Closed walks for free fermions on a graph of eight sites and ten bonds

Each site has one fermion mode, and the number of particles is free. Enclose the lowest eigenvalue E₀ of
  (a) H = (−2c₁†c₂ − c₁†c₃ − c₂†c₄ − c₃†c₅ − c₃†c₆ − c₄†c₅ − c₄†c₆ − c₅†c₇ − c₆†c₈ − 2c₇†c₈ + h.c.)
  (b) H = (−c₁†c₂ − c₁†c₃ − c₂†c₄ + c₃†c₅ + c₃†c₆ + c₄†c₅ + c₄†c₆ − c₅†c₇ − c₆†c₈ − c₇†c₈ + h.c.)
  (c) H = (−c₁†c₂ + c₁†c₃ + c₂†c₄ − c₃†c₅ − c₃†c₆ − c₄†c₅ − c₄†c₆ + c₅†c₇ + c₆†c₈ − c₇†c₈ + h.c.) + c₁†c₁ + c₂†c₂ − c₃†c₃ − c₄†c₄ − c₅†c₅ − c₆†c₆ + c₇†c₇ + c₈†c₈

Bounds, including intermediate ones, are rounded outwards (lower ones down, upper ones up). Percentages come from the rounded numbers as printed.

(a) Let T be the one-particle matrix. Filling its negative levels gives E₀ = (tr T − S)/2, with S = tr |T|. S is bounded through the traces of powers of T, which are sums over closed walks. Here tr T = 0. Applied to each site's unit vector, T, T² and T³ give
  site 1 (and 2, 7, 8, in another order): (0, −2, −1, 0, 0, 0, 0, 0), (5, 0, 0, 2, 1, 1, 0, 0), (0, −12, −7, −2, −2, −2, −1, −1)
  site 3 (and 4, 5, 6): (−1, 0, 0, 0, −1, −1, 0, 0), (0, 2, 3, 2, 0, 0, 1, 1), (−7, −2, 0, −2, −6, −6, −2, −2)
Their squared norms add up to tr T² = 4·5 + 4·3 = 32, tr T⁴ = 4·31 + 4·19 = 200 and tr T⁶ = 4·207 + 4·137 = 1376. By Hölder's inequality, √((tr T²)³/tr T⁴) ≤ S ≤ √(n tr T²) for n sites. That is √(32³/200) ≤ S ≤ √(8·32), or 12.8 ≤ S ≤ 16.

By the rows' sums of absolute values, every level has a size x between 0 and 3. Sum over the levels a polynomial that is nonnegative there, and whose only odd power is x:
  (2x − 3)²(3 − x)(x + 6) = −4x⁴ + 99x² − 243x + 162, so S ≤ (−4·200 + 99·32 + 162·8)/243 = 3664/243 ≤ 15.0782
  (2x² − 7x + 5)²(4x² + 28x + 59) = 16x⁶ − 272x⁴ + 2211x² − 3430x + 1475, so S ≤ (16·1376 − 272·200 + 2211·32 + 1475·8)/3430 ≤ 14.6263
  x(x − 2)²(3 − x)(7x² + 49x + 100) = −7x⁶ + 131x⁴ − 1012x² + 1200x, so S ≥ (7·1376 − 131·200 + 1012·32)/1200 = 13.18
Finally, E₀ = −S/2.

Hence −7.3132 ≤ E₀ ≤ −6.59, a gap of 11% of the upper bound's depth below the spectrum's mean (at 0). Numerically (uncertified) E₀ ≈ −7.0645, so the upper bound has 66% of the slack.

(b) Here tr T = 0. Applied to each site's unit vector, T, T² and T³ give
  site 1 (and 2, 7, 8): (0, −1, −1, 0, 0, 0, 0, 0), (2, 0, 0, 1, −1, −1, 0, 0), (0, −3, −4, −2, 1, 1, 1, 1)
  site 3 (and 4, 5, 6): (−1, 0, 0, 0, 1, 1, 0, 0), (0, 1, 3, 2, 0, 0, −1, −1), (−4, −2, 0, −1, 6, 6, 1, 1)
So tr T² = 4·2 + 4·3 = 20, tr T⁴ = 4·7 + 4·16 = 92 and tr T⁶ = 4·33 + 4·95 = 512. By Hölder's inequality, √(20³/92) ≤ S ≤ √(8·20), or 9.3250 ≤ S ≤ 12.6492.

Now x ≤ 3:
  (2x − 3)²(3 − x)(x + 6) = −4x⁴ + 99x² − 243x + 162, so S ≤ (−4·92 + 99·20 + 162·8)/243 = 2908/243 ≤ 11.9671
  (2x² − 7x + 5)²(4x² + 28x + 59) = 16x⁶ − 272x⁴ + 2211x² − 3430x + 1475, so S ≤ (16·512 − 272·92 + 2211·20 + 1475·8)/3430 ≤ 11.4251
  x(x − 2)²(3 − x)(7x² + 49x + 100) = −7x⁶ + 131x⁴ − 1012x² + 1200x, so S ≥ (7·512 − 131·92 + 1012·20)/1200 = 9.81
Finally, E₀ = −S/2.

Hence −5.7126 ≤ E₀ ≤ −4.905, a gap of 16% of the upper bound's depth below the spectrum's mean (at 0). Numerically E₀ ≈ −5.5388, so the upper bound has 78% of the slack.

(c) Here tr T = 0. Applied to each site's unit vector, T, T² and T³ give
  site 1 (and 2, 7, 8): (1, −1, 1, 0, 0, 0, 0, 0), (3, −2, 0, −1, −1, −1, 0, 0), (5, −6, 5, 1, 2, 2, −1, −1)
  site 3 (and 4, 5, 6): (1, 0, −1, 0, −1, −1, 0, 0), (0, −1, 4, 2, 2, 2, −1, −1), (5, 1, −8, −7, −9, −9, 2, 2)
So tr T² = 4·3 + 4·4 = 28, tr T⁴ = 4·16 + 4·31 = 188 and tr T⁶ = 4·97 + 4·309 = 1624. By Hölder's inequality, √(28³/188) ≤ S ≤ √(8·28), or 10.8058 ≤ S ≤ 14.9667.

Now x ≤ 4:
  (2x − 3)²(4 − x)(x + 7) = −4x⁴ + 139x² − 363x + 252, so S ≤ (−4·188 + 139·28 + 252·8)/363 = 5156/363 ≤ 14.2039
  (2x² − 9x + 8)²(4x² + 36x + 97) = 16x⁶ − 456x⁴ + 6033x² − 11664x + 6208, so S ≤ (16·1624 − 456·188 + 6033·28 + 6208·8)/11664 ≤ 13.6184
  x(2x − 5)²(4 − x)(36x² + 324x + 845) = −144x⁶ + 4504x⁴ − 56325x² + 84500x, so S ≥ (144·1624 − 4504·188 + 56325·28)/84500 ≥ 11.4106
Finally, E₀ = −S/2.

Hence −6.8092 ≤ E₀ ≤ −5.7053, a gap of 19% of the upper bound's depth below the spectrum's mean (at 0). Numerically E₀ ≈ −6.5264, so the upper bound has 74% of the slack.